Two-electron density-matrix bounds for Cl₂⁺, (13e, 8o)

The bond length is set to 1.92 Å. H is the Coulomb Hamiltonian of 13 electrons in the 8 natural orbitals of a ²B₃g CASSCF/cc-pVTZ solution, with 10 inner orbitals (3 ag, 1 b₂g, 1 b₃g, 3 b₁u, 1 b₂u, 1 b₃u) kept full. This finite model is defined by its integrals in double precision, and its lower bounds say nothing about the continuum.

Orbitals (D2h labels; main atomic weights):
1 (b₃u): π; Cl 3p 99%
2 (ag): mainly s (σ); Cl 3s 97%
3 (b₂g): π*; Cl 3p 100%
4 (b₁u): mainly s (σ); Cl 3s 92%, Cl 3p 8%
5 (b₂u): π; Cl 3p 98%
6 (ag): σ; Cl 3p 95%
7 (b₃g): π*; Cl 3p 100%
8 (b₁u): σ*; Cl 3p 87%, Cl 3s 8%

The determinant Φ with occupations |22222210⟩ and unpaired spins up lies at −918.5877 hartree. E is H's lowest doublet eigenvalue, in millihartree (mEh) from there, and −E will be called the correlation energy. How closely does each positivity condition bound E, and what does it forbid?

Energy bounds are rounded outwards (lower ones down, upper ones up). The gaps and percentages that follow come from the printed numbers, and are rounded up where marked ≤ and down where marked ≥.

⟨H⟩ is linear in the one- and two-electron density matrices (the moments), so its minimum under conditions that every state obeys is a lower bound, here certified in interval arithmetic. The minimizing moments are called the optimum. With annihilators a, occupations n = a†a and their total N, ⟨B†B⟩ ≥ 0 for any linear combination B of monomials aa (D), a†a† (Q) or a†a (G). For aaa (T1) or a†aa (T2), the three-electron terms cancel in ⟨B†B + BB†⟩ ≥ 0. With S_z = S = 1/2, the sum rules are ⟨X(N↑ − 7)⟩ = ⟨X(N↓ − 6)⟩ = ⟨XS₊⟩ = 0 for X = 1 or a†a. They fix 21 ↑↑, 42 ↑↓ and 15 ↓↓ electron pairs, and 0, 2 and 1 hole pairs. The 480 distinct moments fill blocks of these sizes.
operators | Ag | B₁g | B₂g | B₃g | Au | B₁u | B₂u | B₃u
D, Q, ΔS_z = 0 | 12 | 4 | 8 | 8 | 4 | 12 | 8 | 8
D, Q, ΔS_z = ±1 | 2 | 2 | 4 | 4 | 2 | 6 | 4 | 4
G, ΔS_z = 0 | 24 | 8 | 16 | 16 | 8 | 24 | 16 | 16
G, ΔS_z = ±1 | 12 | 4 | 8 | 8 | 4 | 12 | 8 | 8
T1, ΔS_z = ±1/2 | 32 | 24 | 28 | 28 | 24 | 32 | 28 | 28
T1, ΔS_z = ±3/2 | 6 | 8 | 7 | 7 | 8 | 6 | 7 | 7
T2, ΔS_z = ±1/2 | 112 | 72 | 92 | 92 | 72 | 112 | 92 | 92
T2, ΔS_z = ±3/2 | 32 | 24 | 28 | 28 | 24 | 32 | 28 | 28

H couples Φ by V = 149 mEh to a function with occupations |22221121⟩ that lies Δ = 726 above it, so those two alone reach about Δ/2 − √(V² + Δ²/4) = −29. Full CI (21 ²B₃g functions) gives a state Ψ with the leading weights |22222210⟩ 0.955, |22221121⟩ 0.031, |22222012⟩ 0.011, |22202212⟩ 0.0010, |22022212⟩ 0.00062, |22220212⟩ 0.00058 and occupations 2.000, 1.999, 1.999, 1.997, 1.968, 1.947, 1.031, 0.059. Ψ proves E ≤ −45.9290 and is numerically exact, so a lower bound's gap to that is its own slack. Among cheaper upper bounds, CISD (15 functions) gives −45.28, with excitations counted by orbital occupations.

In the ladder, Pauli caps each spin orbital at one electron. An eigenvalue is the least value of a condition's mean square over B with coefficients of norm 1, and the last column has those below −10⁻⁵ of the next two conditions, at each optimum.
conditions | E ≥ | gap | gap over −E | seconds | eigenvalues
D | −14989 | 14943.071 | 32535% | 0.1 | Q −5.3, G −35
D+Pauli | −10016 | 9970.071 | 21708% | 0.1 | Q −1.0, G −10
DQ | −105.0 | 59.071 | 129% | 0.2 | G −0.19, T1 −0.19
DG | −86.1 | 40.171 | 87% | 0.3 | Q −0.12, T1 −0.026
DQG | −47.314 | 1.385 | 3.0% | 0.4 | T1 −0.0020, T2 −0.0031
DQG+T1 | −47.033 | 1.104 | 2.4% | 0.7 | T2 −0.0018
DQG+T2 | −45.9291 | 0.0001 | ≤ 0.00022% | 4.2 | –
DQG+T1+T2 | −45.9291 | 0.0001 | ≤ 0.00022% | 4.8 | –

D alone lets orbital 4 [mainly s (σ)] hold 6.29 electrons, and Pauli closes 33% of the D gap.

The D+Pauli optimum violates Q, for example on orbitals 1 [π] and 4 [mainly s (σ)]. For B = a†₁↑a†₄↑, B†B = (1−n₁↑)(1−n₄↑) = 1 − n₁↑ − n₄↑ + n₁↑n₄↑ has the rounded mean 0.000 in Ψ, but −0.978 in that optimum. In all, Q closes 99.4% of the D+Pauli gap. Imposing this inequality alone gives E ≥ −9984, or 0.3% of the gain from Q. All of Q on these 2 orbitals gives E ≥ −9921, or 1.0% of that gain.

The DQ optimum violates G, for example on orbitals 5 [π], 6 [σ], 7 [π*] and 8 [σ*]. Take B₁ = a†₈↑a₆↑, B₂ = a†₇↓a₅↓ and B₃ = a†₆↓a₈↓.
rounded mean of | Ψ | DQ
B₁†B₁ = n₆↑(1−n₈↑) = n₆↑ − n₆↑n₈↑ | 0.967 | 0.916
B₂†B₂ = n₅↓(1−n₇↓) = n₅↓ − n₅↓n₇↓ | 0.968 | 0.914
B₃†B₃ = (1−n₆↓)n₈↓ = n₈↓ − n₆↓n₈↓ | 0.023 | 0.081
B₁†B₂ = a†₆↑a₈↑a†₇↓a₅↓ = −a†₆↑a†₇↓a₈↑a₅↓ | 0.012 | 0.000
B₁†B₃ = a†₆↑a₈↑a†₆↓a₈↓ = a†₆↑a†₆↓a₈↓a₈↑ | −0.102 | −0.272
B₂†B₃ = a†₅↓a₇↓a†₆↓a₈↓ = a†₅↓a†₆↓a₈↓a₇↓ | −0.109 | −0.271
For B = B₁ + B₂ + 3B₃, the last column gives ⟨B†B⟩ = 0.916 + 0.914 + 9×0.081 + 2×0.000 − 6×0.272 − 6×0.271 = −0.699, against 0.900 in Ψ. In all, G closes 98% of the DQ gap. Imposing this 3×3 block alone gives E ≥ −100.0, or 8.7% of the gain from G. All of G on these 4 orbitals gives E ≥ −99.8, or 9.0% of that gain.

The DG optimum violates Q, for example on orbitals 1 [π], 3 [π*], 5 [π] and 7 [π*]. Take B₁ = a†₃↓a†₇↓ and B₂ = a†₁↓a†₅↓.
rounded mean of | Ψ | DG
B₁†B₁ = (1−n₃↓)(1−n₇↓) = 1 − n₃↓ − n₇↓ + n₃↓n₇↓ | 0.001 | 0.074
B₂†B₂ = (1−n₁↓)(1−n₅↓) = 1 − n₁↓ − n₅↓ + n₁↓n₅↓ | 0.000 | 0.012
B₁†B₂ = a₇↓a₃↓a†₁↓a†₅↓ = a†₁↓a†₅↓a₇↓a₃↓ | 0.000 | −0.081
In the last column the cross term's size exceeds the Cauchy–Schwarz limit √(0.074×0.012) = 0.030. For B = B₁ + B₂, ⟨B†B⟩ = 0.074 + 0.012 − 2×0.081 = −0.076, against 0.001 in Ψ. In all, Q closes 97% of the DG gap. Imposing this 2×2 block alone gives E ≥ −85.3, or 2.1% of the gain from Q. All of Q on these 4 orbitals gives E ≥ −66.4, or 51% of that gain.

The DQG optimum violates T1, for example on orbitals 5 [π], 6 [σ], 7 [π*] and 8 [σ*]. Take B₁ = a₆↓a₆↑a₅↓, B₂ = a₈↑a₇↓a₆↓, B₃ = a₈↓a₇↓a₆↑ and B₄ = a₈↓a₈↑a₅↓ (braces are anticommutators).
rounded mean of | Ψ | DQG
{B₁†, B₁} = n₅↓n₆↑n₆↓ + (1−n₅↓)(1−n₆↑)(1−n₆↓) = 1 − n₅↓ − n₆↑ − n₆↓ + n₅↓n₆↑ + n₅↓n₆↓ + n₆↑n₆↓ | 0.95745 | 0.95491
{B₂†, B₂} = n₆↓n₇↓n₈↑ + (1−n₆↓)(1−n₇↓)(1−n₈↑) | 0.01844 | 0.02008
{B₃†, B₃} = n₆↑n₇↓n₈↓ + (1−n₆↑)(1−n₇↓)(1−n₈↓) | 0.01288 | 0.01500
{B₄†, B₄} = n₅↓n₈↑n₈↓ + (1−n₅↓)(1−n₈↑)(1−n₈↓) | 0.01305 | 0.01343
{B₁†, B₂} = [n₆↓ + (1−n₆↓)]a†₅↓a†₆↑a₈↑a₇↓ = a†₅↓a†₆↑a₈↑a₇↓ | −0.13006 | −0.13566
{B₁†, B₃} = −[n₆↑ + (1−n₆↑)]a†₅↓a†₆↓a₈↓a₇↓ = −a†₅↓a†₆↓a₈↓a₇↓ | 0.10931 | 0.11530
{B₁†, B₄} = [n₅↓ + (1−n₅↓)]a†₆↑a†₆↓a₈↓a₈↑ = a†₆↑a†₆↓a₈↓a₈↑ | −0.10153 | −0.10774
{B₂†, B₃} = [n₇↓ + (1−n₇↓)]a†₆↓a†₈↑a₈↓a₆↑ = a†₆↓a†₈↑a₈↓a₆↑ | −0.01490 | −0.01559
{B₂†, B₄} = −[n₈↑ + (1−n₈↑)]a†₆↓a†₇↓a₈↓a₅↓ = −a†₆↓a†₇↓a₈↓a₅↓ | 0.01383 | 0.01455
{B₃†, B₄} = [n₈↓ + (1−n₈↓)]a†₆↑a†₇↓a₈↑a₅↓ = a†₆↑a†₇↓a₈↑a₅↓ | −0.01161 | −0.01212
For B = 2B₁ + 6B₂ − 6B₃ + 5B₄, the last column gives ⟨B†B + BB†⟩ = 4×0.95491 + 36×0.02008 + 36×0.01500 + 25×0.01343 − 24×0.13566 − 24×0.11530 − 20×0.10774 + 72×0.01559 + 60×0.01455 + 60×0.01212 = −0.03689, against 0.10729 in Ψ. In all, T1 closes 20% of the DQG gap. Imposing this 4×4 block alone gives E ≥ −47.299, or 5.3% of the gain from T1. All of T1 on these 4 orbitals gives E ≥ −47.297, or 6.0% of that gain.

The DQG optimum violates T2, for example on orbitals 5 [π], 6 [σ] and 8 [σ*]. Take B₁ = a†₈↑a₆↓a₅↓ and B₂ = a†₆↑a₈↓a₅↓.
rounded mean of | Ψ | DQG
{B₁†, B₁} = n₅↓n₆↓(1−n₈↑) + (1−n₅↓)(1−n₆↓)n₈↑ = n₈↑ + n₅↓n₆↓ − n₅↓n₈↑ − n₆↓n₈↑ | 0.9548 | 0.9522
{B₂†, B₂} = n₅↓(1−n₆↑)n₈↓ + (1−n₅↓)n₆↑(1−n₈↓) | 0.0108 | 0.0112
{B₁†, B₂} = −[n₅↓ + (1−n₅↓)]a†₆↑a†₆↓a₈↓a₈↑ = −a†₆↑a†₆↓a₈↓a₈↑ | 0.1015 | 0.1077
In the last column the cross term's size exceeds the Cauchy–Schwarz limit √(0.9522×0.0112) = 0.1033. For B = B₁ − 8B₂, ⟨B†B + BB†⟩ = 0.9522 + 64×0.0112 − 16×0.1077 = −0.0542, against 0.0220 in Ψ. In all, T2 closes 99.99% of the DQG gap. Imposing this 2×2 block alone gives E ≥ −47.246, or 4.9% of the gain from T2. All of T2 on these 3 orbitals gives E ≥ −47.181, or 9.6% of that gain.

The DQG+T1 optimum violates T2, for example on orbitals 6 [σ] and 8 [σ*]. For B = a†₈↑a₈↓a₆↓, {B†, B} = n₆↓(1−n₈↑)n₈↓ + (1−n₆↓)n₈↑(1−n₈↓) = n₈↑ − n₆↓n₈↑ + n₆↓n₈↓ − n₈↑n₈↓ has the mean 0.0006 in Ψ, but −0.0003 in that optimum. In all, T2 closes 99.99% of the DQG+T1 gap. Imposing this inequality alone gives E ≥ −47.030, or 0.3% of the gain from T2. All of T2 on these 2 orbitals gives E ≥ −47.030, or 0.3% of that gain.

The optima's moments, here and above, are uncertified. In this selection, n with no arrow counts both spins, and S is an orbital's spin.
rounded mean of | Ψ | DQG+T1+T2 | DQG+T1 | DQG | DQ
n₁ | 2.000 | 2.000 | 1.998 | 1.999 | 2.000
n₂ | 1.999 | 1.999 | 1.999 | 1.999 | 1.999
n₃ | 1.999 | 1.999 | 1.975 | 1.995 | 1.996
n₄ | 1.997 | 1.997 | 1.997 | 1.997 | 1.997
n₅ | 1.968 | 1.968 | 1.967 | 1.965 | 1.919
n₆ | 1.947 | 1.947 | 1.944 | 1.943 | 1.839
n₇ | 1.031 | 1.031 | 1.057 | 1.038 | 1.085
n₈ | 0.059 | 0.059 | 0.064 | 0.064 | 0.165
a†₈↑a†₈↓a₆↓a₆↑ | −0.102 | −0.102 | −0.107 | −0.108 | −0.272
a†₈↑a†₈↓a₄↓a₄↑ | −0.031 | −0.031 | −0.033 | −0.032 | −0.026
a†₈↑a†₈↓a₃↓a₃↑ | −0.024 | −0.024 | −0.027 | −0.028 | −0.032
S₆·S₈ | −0.022 | −0.022 | −0.023 | −0.024 | 0.000
S₅·S₆ | −0.004 | −0.004 | −0.005 | −0.005 | 0.000

So −45.9291 ≤ E ≤ −45.9290. CISD provably holds at least 45.28/47.314 ≥ 95.7% of the correlation energy by DQG, and 45.28/45.9291 ≥ 98.5% by DQG+T1+T2.